A characteristic polynomial for the quantum dimer model on a graph of eight sites and 14 bonds

The bonds ⟨ij⟩ are 1–2, 1–3, 2–3, 2–4, 2–5, 3–5, 3–6, 4–5, 4–7, 5–6, 5–7, 5–8, 6–8, 7–8. The states are the coverings of all sites by disjoint bonds. Each way of re-pairing two dimers has amplitude −t, and adds v to the energy of the covering that allows it. Enclose the lowest eigenvalue E₀ for
  (a) t = 1; v = 3
  (b) t = 1; v = 2
  (c) t = 3; v = −2
  (d) t = 3; v = 2

Bounds are rounded outwards (lower ones down, upper ones up). Percentages come from the rounded numbers as printed.

(a) No off-diagonal element is positive, so by Perron–Frobenius some ground state is nonnegative and has every symmetry. Up to the site permutation (2 3)(4 6)(7 8), the amplitudes (with their weights) are ψ₁ on [1–2 3–5 4–7 6–8] (2), ψ₂ on [1–2 3–6 4–5 7–8] (2), ψ₃ on [1–2 3–6 4–7 5–8] (2). The weight w counts the configurations that share an amplitude. H is symmetric for the squared norm Σ wψ², and ⟨H⟩ = Σ wψ(Hψ)/Σ wψ². On the amplitudes, H acts as
  (Hψ)₁ = 5ψ₁ − ψ₃
  (Hψ)₂ = 3ψ₂ − ψ₃
  (Hψ)₃ = −ψ₁ − ψ₂ + 6ψ₃
The sums of the principal minors, size by size, are 5 + 3 + 6 = 14; 15 + 29 + 17 = 61; 82. So q(x) = det(x − H) = x³ − 14x² + 61x − 82.

Expand about a whole number just below the spectrum: q(2 + u) = u³ − 8u² + 17u − 8. The roots u are real because H is Hermitian, and positive because the signs alternate. With cₖ the coefficient of uᵏ, Σ 1/u = −c₁/c₀ and Σ 1/u² = (c₁² − 2c₀c₂)/c₀², and each sum exceeds the term of the lowest root. Σ 1/u = 17/8 gives E₀ ≥ 2.4705 (Newton's step), and Σ 1/u² = (17² − 2·8·8)/8² gives E₀ ≥ 2 + 8/√161 ≥ 2.6304. The quotient of the sums is a weighted mean of the roots, so E₀ ≤ 2 + 17·8/161 ≤ 2.8448. The trial state ψ = (1, 6, 2) has Hψ = (3, 16, 5) and ⟨H⟩ = (6 + 192 + 20)/(2 + 72 + 8) = 109/41 ≤ 2.6586.

Hence 2.6304 ≤ E₀ ≤ 2.6586, a gap of 8.3% of the trial energy's depth below the best unsymmetrized configuration (at 3). Numerically (uncertified) E₀ ≈ 2.6571, so the lower bound has 95% of the slack.

(b) Now
  (Hψ)₁ = 3ψ₁ − ψ₃
  (Hψ)₂ = 2ψ₂ − ψ₃
  (Hψ)₃ = −ψ₁ − ψ₂ + 4ψ₃
The minors add to 3 + 2 + 4 = 9; 6 + 11 + 7 = 24; 19. So q(x) = x³ − 9x² + 24x − 19.

Now q(1 + u) = u³ − 6u² + 9u − 3. Σ 1/u = 3 gives E₀ ≥ 1.3333, and Σ 1/u² = (9² − 2·3·6)/3² gives E₀ ≥ 1 + 3/√45 ≥ 1.4472. Their quotient gives E₀ ≤ 1 + 9·3/45 ≤ 1.6000. The trial state ψ = (4, 11, 6) has Hψ = (6, 16, 9) and ⟨H⟩ = (48 + 352 + 108)/(32 + 242 + 72) = 254/173 ≤ 1.4683.

Hence 1.4472 ≤ E₀ ≤ 1.4683, a gap of 4.0% of the trial energy's depth below the best unsymmetrized configuration (at 2). Numerically E₀ ≈ 1.4679, so the lower bound has 98% of the slack.

(c) Now
  (Hψ)₁ = −7ψ₁ − 3ψ₃
  (Hψ)₂ = −2ψ₂ − 3ψ₃
  (Hψ)₃ = −3ψ₁ − 3ψ₂ − 4ψ₃
The minors add to −7 − 2 − 4 = −13; 14 + 19 − 1 = 32; 25. So q(x) = x³ + 13x² + 32x − 25.

Now q(−10 + u) = u³ − 17u² + 72u − 45. Σ 1/u = 8/5 gives E₀ ≥ −9.3750, and Σ 1/u² = (72² − 2·45·17)/45² gives E₀ ≥ −10 + 45/√3654 ≥ −9.2556. Their quotient gives E₀ ≤ −10 + 72·45/3654 ≤ −9.1133. The trial state ψ = (7, 2, 5) has Hψ = (−64, −19, −47) and ⟨H⟩ = (−896 − 76 − 470)/(98 + 8 + 50) = −721/78 ≤ −9.2435.

Hence −9.2556 ≤ E₀ ≤ −9.2435, a gap of 0.23% of the trial energy's depth below the best unsymmetrized configuration (at −4). Numerically E₀ ≈ −9.2471, so the lower bound has 70% of the slack.

(d) Now
  (Hψ)₁ = ψ₁ − 3ψ₃
  (Hψ)₂ = 2ψ₂ − 3ψ₃
  (Hψ)₃ = −3ψ₁ − 3ψ₂ + 4ψ₃
The minors add to 1 + 2 + 4 = 7; 2 − 5 − 1 = −4; −19. So q(x) = x³ − 7x² − 4x + 19.

Now q(−2 + u) = u³ − 13u² + 36u − 9. Σ 1/u = 4 gives E₀ ≥ −1.7500, and Σ 1/u² = (36² − 2·9·13)/9² gives E₀ ≥ −2 + 9/√1062 ≥ −1.7239. Their quotient gives E₀ ≤ −2 + 36·9/1062 ≤ −1.6949. The trial state ψ = (10, 7, 9) has Hψ = (−17, −13, −15) and ⟨H⟩ = (−340 − 182 − 270)/(200 + 98 + 162) = −198/115 ≤ −1.7217.

Hence −1.7239 ≤ E₀ ≤ −1.7217, a gap of 0.059% of the trial energy's depth below the best unsymmetrized configuration (at 2). Numerically E₀ ≈ −1.72285, so the upper bound has 52% of the slack.